Anticommuting sets for nine Pauli strings on four qubits

Each site has a spin ½ with Pauli matrices X, Y, Z, and a string is a product of these. Enclose the lowest eigenvalue E₀ of
  (a) H = −3X₁ − 4Z₁ + 2X₃ + 2Z₁Z₃ − 4Z₁Y₃ + 4Y₁Y₄ + 3Y₂X₄ + 4Z₁Y₂X₄ + 3X₁X₃Z₄
  (b) H = −4X₁ − 4Z₁ + X₃ − 3Z₁Z₃ − Z₁Y₃ − Y₁Y₄ + Y₂X₄ + 3Z₁Y₂X₄ + 3X₁X₃Z₄

Bounds are rounded outwards (lower ones down, upper ones up). Percentages come from the rounded numbers as printed.

(a) Giving each term its own lowest eigenvalue, E₀ ≥ −29. These terms anticommute:
  X₁ with Z₁, Z₁Z₃, Z₁Y₃, Y₁Y₄, Z₁Y₂X₄
  Z₁ with Y₁Y₄, X₁X₃Z₄
  X₃ with Z₁Z₃, Z₁Y₃
  Z₁Z₃ with Z₁Y₃, Y₁Y₄
  Z₁Y₃ with Y₁Y₄
  Y₁Y₄ with Y₂X₄
  Y₂X₄ with X₁X₃Z₄
A sum Σ aP of mutually anticommuting strings squares to Σ a², so it is at least −√(Σ a²). Splitting the terms into such groups,
  −3X₁ − 4Z₁ + 4Y₁Y₄ ≥ −√(9 + 16 + 16) = −√41
  2X₃ + 2Z₁Z₃ − 4Z₁Y₃ ≥ −√(4 + 4 + 16) = −2√6
  3Y₂X₄ + 3X₁X₃Z₄ ≥ −√(9 + 9) = −3√2
  4Z₁Y₂X₄ ≥ −4
and E₀ ≥ −4 − 3√2 − 2√6 − √41 ≥ −19.5448.

Putting a = ⟨P⟩ gives Σ⟨P⟩² ≤ 1 on any such set. These inequalities can be added with weights, even where the sets overlap. The weighted sets
  3 × {X₃, Z₁Z₃, Z₁Y₃}
  4 × {X₁, Z₁Y₂X₄}
  1 × {Z₁, X₁X₃Z₄}
  4 × {Y₂X₄, X₁X₃Z₄}
  4 × {X₁, Z₁, Y₁Y₄}
  3 × {X₁, Z₁Z₃, Z₁Y₃, Y₁Y₄}
add up to 11⟨X₁⟩² + 5⟨Z₁⟩² + 3⟨X₃⟩² + 6⟨Z₁Z₃⟩² + 6⟨Z₁Y₃⟩² + 7⟨Y₁Y₄⟩² + 4⟨Y₂X₄⟩² + 4⟨Z₁Y₂X₄⟩² + 5⟨X₁X₃Z₄⟩² ≤ 19. By Cauchy–Schwarz, with each squared coupling divided by its coefficient in that sum,
  ⟨H⟩² ≤ 19·(9/11 + 16/5 + 4/3 + 4/6 + 16/6 + 16/7 + 9/4 + 16/4 + 9/5) = 333925/924,
so E₀ ≥ −19.0103.

For an upper bound, take these blocks side by side (unnormalized, with Z = 1 on ↑):
  (3 + 3i)|↑↑↑⟩ + (−2 − 3i)|↑↑↓⟩ − 6|↑↓↑⟩ + 6|↑↓↓⟩ + (2 + i)|↓↑↑⟩ + |↓↑↓⟩ + (−2 − i)|↓↓↑⟩ + (−1 − i)|↓↓↓⟩ on sites 1, 3 and 4, with ⟨X₁⟩ = 13/58, ⟨Z₁⟩ = 45/58, ⟨X₃⟩ = −18/29, ⟨X₄⟩ = −23/29, ⟨Y₁Y₄⟩ = −14/29, ⟨Z₁Y₃⟩ = 37/58, ⟨Z₁Z₃⟩ = −10/29, ⟨Z₁X₄⟩ = −28/29, ⟨X₁X₃Z₄⟩ = −16/29
  |↑⟩ + i|↓⟩ on site 2, with ⟨Y₂⟩ = 1
A term's mean is the product of its parts' means in the blocks. This gives ⟨H⟩ = −3·(13/58) − 4·(45/58) + 2·(−18/29) + 2·(−10/29) − 4·(37/58) + 4·(−14/29) + 3·(−23/29) + 4·(−28/29) + 3·(−16/29) = −1049/58 ≤ −18.0862.

Hence −19.0103 ≤ E₀ ≤ −18.0862, a gap of 5.1% of the trial energy's depth below the spectrum's mean (at 0). Numerically (uncertified) E₀ ≈ −18.2655, so the lower bound has 81% of the slack. In the numerical ground state the sets have Σ⟨P⟩² ≈ 0.94, 1.00, 0.93, 0.96, 0.88, 0.82. Equality in the bound would need, among other things, ⟨Y₁Y₄⟩ ≈ −0.57, ⟨Z₁⟩ ≈ 0.80 and ⟨Z₁Y₂X₄⟩ ≈ −1.00, where that state has −0.50, 0.76 and −0.97.

(b) Term by term, E₀ ≥ −21. Grouping the terms,
  −4X₁ + 3Z₁Y₂X₄ ≥ −√(16 + 9) = −5
  −4Z₁ + 3X₁X₃Z₄ ≥ −√(16 + 9) = −5
  X₃ − 3Z₁Z₃ − Z₁Y₃ ≥ −√(1 + 9 + 1) = −√11
  Y₂X₄ − Y₁Y₄ ≥ −√(1 + 1) = −√2
and E₀ ≥ −10 − √2 − √11 ≥ −14.7309.

The weighted sets
  3 × {X₃, Z₁Z₃, Z₁Y₃}
  6 × {X₁, Z₁Y₂X₄}
  6 × {Z₁, X₁X₃Z₄}
  2 × {Y₂X₄, X₁X₃Z₄}
  2 × {X₁, Z₁, Y₁Y₄}
  4 × {X₁, Z₁Z₃, Z₁Y₃, Y₁Y₄}
add up to 12⟨X₁⟩² + 8⟨Z₁⟩² + 3⟨X₃⟩² + 7⟨Z₁Z₃⟩² + 7⟨Z₁Y₃⟩² + 6⟨Y₁Y₄⟩² + 2⟨Y₂X₄⟩² + 6⟨Z₁Y₂X₄⟩² + 8⟨X₁X₃Z₄⟩² ≤ 23. By Cauchy–Schwarz,
  ⟨H⟩² ≤ 23·(16/12 + 16/8 + 1/3 + 9/7 + 1/7 + 1/6 + 1/2 + 9/6 + 9/8) = 32407/168,
so E₀ ≥ −13.8889.

For an upper bound, take these blocks side by side:
  6|↑↑↑⟩ + 5|↑↑↓⟩ + (−2 + i)|↑↓↑⟩ + (−1 + i)|↑↓↓⟩ + 2|↓↑↑⟩ − 2|↓↓↑⟩ + |↓↓↓⟩ on sites 1, 3 and 4, with ⟨X₁⟩ = 30/77, ⟨Z₁⟩ = 59/77, ⟨X₃⟩ = ⟨X₁X₃Z₄⟩ = −6/11, ⟨X₄⟩ = 62/77, ⟨Y₁Y₄⟩ = 4/11, ⟨Z₁Y₃⟩ = 2/7, ⟨Z₁Z₃⟩ = 5/7, ⟨Z₁X₄⟩ = 10/11
  |↑⟩ − i|↓⟩ on site 2, with ⟨Y₂⟩ = −1
This gives ⟨H⟩ = −4·(30/77) − 4·(59/77) − 6/11 − 3·(5/7) − 2/7 − 4/11 + (−1)·(62/77) + 3·(10/11)·(−1) + 3·(−6/11) = −1011/77 ≤ −13.1298.

Hence −13.8889 ≤ E₀ ≤ −13.1298, a gap of 5.8% of the trial energy's depth below the spectrum's mean (at 0). Numerically E₀ ≈ −13.2441, so the lower bound has 85% of the slack. In the ground state the sets have Σ⟨P⟩² ≈ 0.88, 0.99, 0.92, 0.98, 0.81, 0.90. Equality in the bound would need, among other things, ⟨X₁⟩ ≈ 0.55, ⟨Z₁⟩ ≈ 0.83 and ⟨X₃⟩ ≈ −0.55, where that state has 0.41, 0.74 and −0.48.